Moment hierarchy for the spin-1/2 XXZ model in a field on a five-coordinated tetragonal net, J = (1, 1, 0.4), Δ = 3, h = 5

Spins 1/2 with Pauli matrices X, Y, Z sit on an infinite five-coordinated tetragonal net. Its 3D cell has eight sites (A1 to A8), and A4(1,0,1) is A4 shifted by (1,0,1) cells. Each cell's 20 bonds form three symmetry classes:
class 1, J₁ = 1: A1–A4(1,0,1), A2–A6(0,0,−1), A3–A7(0,0,1), A5–A8(1,0,−1) (making dimers)
class 2, J₂ = 1: A1–A3, A1–A6(0,1,0), A2–A4(1,0,0), A2–A5, A3–A8(0,1,0), A4–A7, A5–A7(1,0,0), A6–A8 (making squares)
class 3, J₃ = 0.4: A1–A2, A1–A7, A2–A8, A3–A4, A3–A5(−1,1,0), A4–A6(−1,1,0), A5–A6, A7–A8 (making squares)
H = Σ J (XᵢXⱼ + YᵢYⱼ + Δ ZᵢZⱼ) − h Σ Zᵢ counts each bond once, with Δ = 3 and h = 5. Bound the ground-state energy per site, e.

Bounds and proved ranges are rounded outwards (lower ends down, upper ends up). Gaps and percentages come from the printed numbers.

Let t₁, t₂, t₃ be the means of ⟨XX + YY⟩ over each class, z₁, z₂, z₃ those of ⟨ZZ⟩ over each class and m that of ⟨Z⟩ over the sites. Then e = 0.5 t₁ + t₂ + 0.4 t₃ + 1.5 z₁ + 3z₂ + 1.2 z₃ − 5m. Averaged over spin rotations about z, a bond has ⟨XX⟩ = ⟨YY⟩ = t/2. Let each bond take the field (25/19)|J| from each end. One bond splits into blocks with ZZ = −1 and 1, with levels −5, −1, 7/19, 107/19 in classes 1 and 2; −2, −0.4, 14/95, 214/95 in class 3. Term by term, e ≥ −(3/2) × 5 − 2 = −9.5000.

Any state bounds e from above. These repeat a unit along the given cell vectors, perhaps with commuting or disjoint gates on top, so that interval arithmetic can evaluate them on the infinite lattice.
optimized unit | repeated by | e ≤
16 unentangled spins | (1,0,0) (0,1,0) (0,0,2) | −5.7 + 10⁻⁶
16 spins with 40 commuting gates exp(−iθSᶻSᶻ), one a bond, in local axes | (1,0,0) (0,1,0) (0,0,2) | −5.8902
one 16-site cluster | (1,0,0) (0,1,0) (0,0,2) | −5.8357
one 16-site cluster joined by four 4-site gates | (1,0,0) (0,1,0) (0,0,2) | −5.8795

The matrix ⟨P†Q⟩ over any list of operators is positive semidefinite in every state. A ground state averaged over symmetries keeps its energy, so entries can be equated under translations and 8 point operations, and many vanish or coincide by spin symmetries and time reversal. Optimizing over the remaining entries, or moments, is a semidefinite program, whose dual certificate is verified in interval arithmetic. The list is centred on A1, with 1 included, and reach is the sum of an operator's sites' distances from the centre, in bonds. For example, with A1, A4(1,0,1), A3, A2 as sites 0 to 3, the matrix's real part includes
P \ Q | X₀ | X₁ | X₂ | iZ₀Y₂ | iZ₀Y₃
X₀ | 1 | (1/2)t₁ | (1/2)t₂ | (1/2)t₂ | (1/2)t₃
X₁ | (1/2)t₁ | 1 | ⟨X₁X₂⟩ | 0 | 0
X₂ | (1/2)t₂ | ⟨X₁X₂⟩ | 1 | −z₂ | 0
iZ₀Y₂ | (1/2)t₂ | 0 | −z₂ | 1 | ⟨Y₂Y₃⟩
iZ₀Y₃ | (1/2)t₃ | 0 | 0 | ⟨Y₂Y₃⟩ | 1

rung | operators added (how many) | moments | e ≥ | relative gap to −5.8902 | seconds
1 | X, Y, Z to reach 1 (18); H's own bond strings to reach 1 (15) | 57 | −6.3131 | 7.2% | <0.1
2 | X, Y, Z to reach 3 (180) | 931 | −6.2293 | 5.8% | 0.6
3 | other Pauli strings on bonds to reach 1 (30) | 1321 | −5.9888 | 1.7% | 1
4 | H's own bond strings to reach 3 (75); other Pauli strings on bonds to reach 3 (150) | 3929 | −5.9261 | 0.61% | 16

Starting from rung 3's −5.9888, each group of operators is either dropped or extended by one shell, and the extensions' gains were used to choose rung 4:
operators | e ≥ if dropped | next reach (how many) | moments | e ≥ if extended
X, Y, Z | −6.3461 | 4 (405) | 3009 | −5.9776
H's own bond strings | −6.0244 | 3 (75) | 2554 | −5.9755
other Pauli strings on bonds | −6.2293 | 3 (150) | 2704 | −5.9293
Dropping X, Y, Z costs most, 0.3573 or 362% of that rung's gap. Of the extensions that were run, that of other Pauli strings on bonds gains most, 0.0595 or 60% of that rung's gap.

Rung 4 raises the −9.5000 found by hand to −5.9261, with a separate certificate that isn't printed. So −5.9261 ≤ e ≤ −5.8902, which is 0.1902 to 0.2261 below the unentangled state's −5.7. Diagonalizing 16 sites with periods (1,0,0) (0,1,0) (0,0,2) gives an uncertified −5.8960. Minimizing and maximizing a mean under rung 3 and e ≤ −5.8902 bounds it too.
symmetry-averaged mean | rung 4, uncertified | best trial state | proved range
t₁ | −0.280 | −0.228 | −0.681 to −0.003
t₂ | −0.280 | −0.228 | −0.585 to −0.097
t₃ | −0.098 | −0.075 | not run
z₁ | −0.961 | −0.970 | not run
z₂ | −0.961 | −0.970 | not run
z₃ | −0.940 | −0.959 | not run
m | 0.003 | 0.000 | −0.007 to 0.083
XX on A1–A4(1,0,0) (2 steps) | 0.017 | not run | −0.114 to 0.153
XX on A1–A8 (2 steps) | 0.013 | not run | −0.147 to 0.171
XX on A1–A6 (3 steps) | −0.009 | not run | −0.185 to 0.172
XX on A1–A1(0,0,1) (3 steps) | −0.007 | not run | not run
XX on A1–A3(0,0,1) (4 steps) | 0.005 | not run | not run

At other values of h, rung 3 and a state with commuting gates, its repeating unit and angles chosen afresh for each row, give these bounds, beside some of the rung's uncertified means:
h | e ≥ | e ≤ | relative gap | m | XX on A1–A4(1,0,0)
2 | −5.9384 | −5.8902 | 0.82% | 0.01 | 0.02
3 | −5.9499 | −5.8902 | 1.0% | 0.01 | 0.02
4 | −5.9662 | −5.8902 | 1.3% | 0.02 | 0.02
6 | −6.0207 | −5.8902 | 2.2% | 0.04 | 0.03
7 | −6.0668 | −5.8902 | 3.0% | 0.06 | 0.04
9 | −6.2564 | −5.8902 | 6.2% | 0.15 | 0.09